A quadrilateral in the magnetic field B = 3

The vertices are (0, 0), (4, 0), (1, 3) and (0, 1). Bound the lowest eigenvalue λ₁ of the continuum (−i∇ − A)², with curl A = B and hard walls.

Bounds, including that on |A|, are rounded outwards (lower ones down, upper ones up). Percentages come from the printed bounds.

The flux is 3×6.5/2π = 3.10 quanta. Take A = B(−0.1x − 0.6y + 0.8, 0.4x + 0.1y − 0.7).

corner | A/B | squared
(0, 0) | (0.8, −0.7) | 1.13
(4, 0) | (0.4, 0.9) | 0.97
(1, 3) | (−1.1, 0) | 1.21
(0, 1) | (0.2, −0.6) | 0.4

So |A| ≤ 1.1B, and by the triangle inequality no √λₙ moves faster than 1.1 per unit of B. If the bound so carried for level n exceeds Ritz value n − 1, Lehmann–Goerisch restores tight lower bounds below n. Each step thus spends at least one level. At B = 0, where Lehmann–Goerisch starts the chain from Liu's bound on a higher level, 3.5060 ≤ λ₁ ≤ 3.5061. Each row carries one bound to the next field, checks it against the Ritz value below it, and encloses λ₁ there.

at the old B | new B | carried bound | Ritz | λ₁
λ₂₆ ≥ 64.47 | 0.14 | (√64.47 − 0.154)² ≥ 62.02 | λ₂₅ ≤ 60.04 | 3.507 to 3.508
λ₂₅ ≥ 59.48 | 0.26 | (√59.48 − 0.132)² ≥ 57.46 | λ₂₄ ≤ 56.26 | 3.512 to 3.513
λ₂₃ ≥ 54.71 | 0.3 | (√54.71 − 0.044)² ≥ 54.06 | λ₂₂ ≤ 53.26 | 3.514 to 3.515
λ₂₁ ≥ 52.39 | 0.32 | (√52.39 − 0.022)² ≥ 52.07 | λ₂₀ ≤ 51.55 | 3.515 to 3.516
λ₂₀ ≥ 50.93 | 0.5 | (√50.93 − 0.198)² ≥ 48.14 | λ₁₉ ≤ 47.48 | 3.528 to 3.529
λ₁₉ ≥ 47.19 | 0.6 | (√47.19 − 0.11)² ≥ 45.69 | λ₁₈ ≤ 45.14 | 3.538 to 3.539
λ₁₈ ≥ 44.89 | 0.8 | (√44.89 − 0.22)² ≥ 41.99 | λ₁₇ ≤ 41.53 | 3.563 to 3.564
λ₁₆ ≥ 40.64 | 0.98 | (√40.64 − 0.198)² ≥ 38.15 | λ₁₅ ≤ 37.93 | 3.591 to 3.593
λ₁₅ ≥ 37.67 | 1.06 | (√37.67 − 0.088)² ≥ 36.59 | λ₁₄ ≤ 36.30 | 3.606 to 3.607
λ₁₄ ≥ 36.18 | 1.14 | (√36.18 − 0.088)² ≥ 35.12 | λ₁₃ ≤ 34.86 | 3.622 to 3.623
λ₁₃ ≥ 34.70 | 1.4 | (√34.70 − 0.286)² ≥ 31.41 | λ₁₂ ≤ 31.16 | 3.680 to 3.681
λ₁₂ ≥ 31.05 | 1.56 | (√31.05 − 0.176)² ≥ 29.11 | λ₁₁ ≤ 28.98 | 3.722 to 3.723
λ₁₁ ≥ 28.87 | 1.7 | (√28.87 − 0.154)² ≥ 27.23 | λ₁₀ ≤ 27.09 | 3.762 to 3.763
λ₁₀ ≥ 27.01 | 1.9 | (√27.01 − 0.22)² ≥ 24.77 | λ₉ ≤ 24.56 | 3.825 to 3.826
λ₉ ≥ 24.50 | 2.14 | (√24.50 − 0.264)² ≥ 21.95 | λ₈ ≤ 21.78 | 3.910 to 3.911
λ₈ ≥ 21.73 | 2.26 | (√21.73 − 0.132)² ≥ 20.51 | λ₇ ≤ 20.37 | 3.955 to 3.956
λ₇ ≥ 20.34 | 2.54 | (√20.34 − 0.308)² ≥ 17.65 | λ₆ ≤ 17.43 | 4.071 to 4.072
λ₆ ≥ 17.40 | 2.88 | (√17.40 − 0.374)² ≥ 14.41 | λ₅ ≤ 14.33 | 4.227 to 4.228
λ₅ ≥ 14.31 | 3 | (√14.31 − 0.132)² ≥ 13.32 | λ₄ ≤ 12.98 | 4.28705 to 4.28709

After 19 steps with 646 quintic functions (6.3 s), 4.28705 ≤ λ₁ ≤ 4.28709, a width of 0.0051% of the magnetic shift, which is about 4.28709 − 3.5060 = 0.78109. Also 6.766 ≤ λ₂ ≤ 6.767 and 9.608 ≤ λ₃ ≤ 9.609. The Landau bound λ₁ ≥ B reaches 70% of λ₁, and the diamagnetic bound, which is the field-free 3.5060, reaches 82%. Uncertified, the field-free state has the position covariance C ≈ [0.227, −0.024; −0.024, 0.176], so its shift B² det C/tr C ≈ 0.879 in the best linear gauge is 1.13 times the true one.